Bounds on the spin states of a ligand-bridged pair of spin-1/2 ions, with a hole

The cluster has three orbitals and three electrons, with model parameters in eV:
- ions A and B: orbital d₁ at ε = −2; U = 5
- ligand L: orbital p at ε = −4; U = 4
Each atom has Σ εᵢnᵢ + U Σ nᵢ↑nᵢ↓. The hopping −t Σσ (c†ᵢσ cⱼσ + h.c.) has t = 1 for A(d₁)–L(p) and B(d₁)–L(p).

E(S) is this finite model's lowest energy with total spin S, measured from −8 eV, the rounded minimum without hopping. Which spin is lowest, and how much of the Hilbert space does a proof need?

Bounds are rounded outwards (lower ones down, upper ones up, after a tiny safety margin that can shift even round values). Unless stated otherwise, differences and percentages come from the printed numbers, and those marked ≤ are rounded up.

Write n(s) for an atom with n electrons and spin s. The atomic multiplets used below are
- A and B: 0(0) at 0; 1(1/2) at −2; 2(0) at 1
- L: 0(0) at 0; 1(1/2) at −4; 2(0) at −4

Sort the states of spin S into classes by the multiplet on each atom, merging classes that differ by a symmetry of the bond pattern. If a state's parts have lengths xₖ, then ⟨H⟩ ≥ Σ fₖxₖ² − 2Σ τₖₗxₖxₗ, where fₖ is class k's atomic energy and τₖₗ, for l < k, is the norm of the hopping between two classes. So this comparison matrix's lowest eigenvalue bounds E(S) from below. The matrix has four classes for S = 1/2 and one class for S = 3/2.

class | A L B | f | τ to earlier rows, S = 1/2 | τ to earlier rows, S = 3/2 | x² at the bound, S = 1/2 | true weight
1 | 1(1/2) 1(1/2) 1(1/2) | 0 | – | – | 0.729 | 0.729
2 | 1(1/2) 2(0) 0(0) | 2 | 1.73 to 1 | no such state | 0.224 | 0.224
3 | 2(0) 1(1/2) 0(0) | 5 | 1.00 to 2 | no such state | 0.011 | 0.011
4 | 2(0) 0(0) 1(1/2) | 7 | 1.73 to 1, 1.00 to 3 | no such state | 0.036 | 0.036

With their entries unrounded, the matrices' lowest eigenvalues are at least −1.3452 and −0.0001. Next, keep all states below a cut in f. Alone they give an upper bound. Keeping their coupling to the rest, whose own block is replaced by floors from its comparison matrix, gives a lower bound. For S = 1/2 the cuts keep 2, 4 and 6 of 8 states. The last row is a verified diagonalization, and the others took 0.04 s in all.

method | E(1/2) | E(3/2)
classes by charge alone | ≥ −1.346 | ≥ −0.001
classes by multiplet | ≥ −1.346 | ≥ −0.001
cut at 1 eV | [−1.346, 0.001] | [−0.001, 0.001]
cut at 3 eV | [−1.346, −0.999] | [−0.001, 0.001]
cut at 6 eV | [−1.346, −1.042] | [−0.001, 0.001]
all states | [−1.3452, −1.3451] | [−0.0001, 0.0001]

For S = 1/2 the multiplet bound is tight to 10⁻⁶ eV before rounding. The ground state is a doublet, and the quartet is 1345.0 to 1345.3 meV higher. Given its upper bound, the rows down to classes by charge alone already exclude the other spin shown.

With every hopping scaled, the bound by multiplet and a numerical eigenvector give these brackets.

factor | E(1/2) | E(3/2) | width/|E(1/2)|
0.25 | [−0.11584, −0.11583] | [−0.00001, 0.00001] | ≤0.01%
0.5 | [−0.42144, −0.42143] | [−0.00001, 0.00001] | ≤0.01%
1.5 | [−2.46846, −2.46845] | [−0.00001, 0.00001] | ≤0.01%
2 | [−3.68926, −3.68925] | [−0.00001, 0.00001] | ≤0.01%